The fourth gap of the optical superlattice −1.5 cos 2x − 3 cos 4x

An atom on the infinite line has H = −d²/dx² + V with V = −1.5 cos 2x − 3 cos 4x, of period π, in recoil units. Bound the gap between bands 4 and 5.

Bounds are rounded outwards (lower ones down, upper ones up). Percentages, and bounds on the gap for this V, come from the printed numbers.

V is even, so by Floquet theory gap n lies between the levels aₙ and bₙ that grow out of cos nx and sin nx. Here they are a₄ and b₄, of period π. Adding the amplitudes gives V ≥ v = −4.5.

a₄ is the third level among 1, cos 2x, cos 4x, …, where
V × 1 = −1.5 cos 2x − 3 cos 4x
V cos 2x = −0.75 − 1.5 cos 2x − 0.75 cos 4x − 1.5 cos 6x
V cos 4x = −1.5 − 0.75 cos 2x − 0.75 cos 6x − 1.5 cos 8x
V cos 6x = −1.5 cos 2x − 0.75 cos 4x − 0.75 cos 8x − 1.5 cos 10x
V cos 8x = −1.5 cos 4x − 0.75 cos 6x − 0.75 cos 10x − 1.5 cos 12x
Twice the mean of f(H − E)g, for f and g up to cos 8x, is the matrix

  [−2E, −1.5, −3, 0, 0]
  [−1.5, 2.5 − E, −0.75, −1.5, 0]
  [−3, −0.75, 16 − E, −0.75, −1.5]
  [0, −1.5, −0.75, 36 − E, −0.75]
  [0, 0, −1.5, −0.75, 64 − E]

At E = 16.2325 its pivots in Gaussian elimination (exact in sign) are −32.5, −13.7, 0.0721, 13.5 and −0.0741. As three are negative, min–max gives a₄ < 16.2325. On the omitted waves H − E ≥ q² + v − E, where q ≥ 10 is the wave number. So the Schur complement is at least the matrix minus Σ uuᵀ/(q² + v − E), with u each wave's column of couplings. For the lower bound take E = 16.2323:

omitted | u | denominator
cos 10x | (0, 0, 0, −1.5, −0.75) | 100 − 4.5 − 16.2323 = 79.2677
cos 12x | (0, 0, 0, 0, −1.5) | 144 − 4.5 − 16.2323 = 123.2677

The entries that change are
(4, 4): 19.7677 − 2.25/79.2677 ≈ 19.73932
(4, 5): −0.75 − 1.125/79.2677 ≈ −0.76419
(5, 5): 47.7677 − 0.5625/79.2677 − 2.25/123.2677 ≈ 47.74235

The pivots become −32.5, −13.7, 0.0723, 13.5 and 0.0339. As only two are negative, a₄ ≥ 16.2323.

b₄ is the second level among sin 2x, sin 4x, sin 6x, …, where
V sin 2x = 1.5 sin 2x − 0.75 sin 4x − 1.5 sin 6x
V sin 4x = −0.75 sin 2x − 0.75 sin 6x − 1.5 sin 8x
V sin 6x = −1.5 sin 2x − 0.75 sin 4x − 0.75 sin 8x − 1.5 sin 10x
V sin 8x = −1.5 sin 4x − 0.75 sin 6x − 0.75 sin 10x − 1.5 sin 12x
V sin 10x = −1.5 sin 6x − 0.75 sin 8x − 0.75 sin 12x − 1.5 sin 14x
Up to sin 10x the matrix is

  [5.5 − E, −0.75, −1.5, 0, 0]
  [−0.75, 16 − E, −0.75, −1.5, 0]
  [−1.5, −0.75, 36 − E, −0.75, −1.5]
  [0, −1.5, −0.75, 64 − E, −0.75]
  [0, 0, −1.5, −0.75, 100 − E]

At E = 15.9848 its pivots are −10.5, 0.0688, 14.2, 0.0413 and −44.9. As two are negative, b₄ < 15.9848. For the lower bound take E = 15.9847:

omitted | u | denominator
sin 12x | (0, 0, 0, −1.5, −0.75) | 144 − 4.5 − 15.9847 = 123.5153
sin 14x | (0, 0, 0, 0, −1.5) | 196 − 4.5 − 15.9847 = 175.5153

The entries that change are
(4, 4): 48.0153 − 2.25/123.5153 ≈ 47.99708
(4, 5): −0.75 − 1.125/123.5153 ≈ −0.75911
(5, 5): 84.0153 − 0.5625/123.5153 − 2.25/175.5153 ≈ 83.99793

The pivots become −10.5, 0.0689, 14.2, 0.123 and 40.3. As only one is negative, b₄ ≥ 15.9847.

So 0.2475 ≤ a₄ − b₄ ≤ 0.2478. With other numbers of waves in each sector:

waves | b₄ | a₄ | uncertainty/gap | time
3 | [15.979, 16.033] | [16.222, 16.304] | 55% | 3 ms
4 | [15.984756, 15.984842] | [16.227, 16.281] | 22% | 2 ms
5 | [15.984759, 15.984778] | [16.232334, 16.232427] | 0.045% | 2 ms
6 | [15.98475978, 15.98475981] | [16.232337, 16.232357] | 0.0081% | 2 ms
7 | [15.98475978, 15.98475980] | [16.23233811, 16.23233813] | 1.6×10⁻⁵% | 2 ms

The gap therefore lies in [0.24757831, 0.24757835].

Perturbatively, a₄ − b₄ is about twice the amplitude for scattering from wave number −4 to 4. Keeping only forward steps:
−4 → −2 → 0 → 2 → 4: (−0.75)×(−0.75)×(−0.75)×(−0.75)/(12×16×12) ≈ 0.0001373
−4 → −2 → 0 → 4: (−0.75)×(−0.75)×(−1.5)/(12×16) ≈ −0.004395
−4 → −2 → 2 → 4: (−0.75)×(−1.5)×(−0.75)/(12×12) ≈ −0.005859
−4 → 0 → 2 → 4: (−1.5)×(−0.75)×(−0.75)/(16×12) ≈ −0.004395
−4 → 0 → 4: (−1.5)×(−1.5)/16 ≈ 0.1406
Twice their sum is about 0.252, which is 1.02 times the true value.

Changing one amplitude:

amplitude of cos 4x | a₄ − b₄
3 | [0.304, 0.305]
0 | [0.000273, 0.000274]
−1.5 | [0.0555, 0.0556]
−3 | [0.247, 0.248]
−6 | [1.00, 1.01]
−9 | [2.15, 2.16]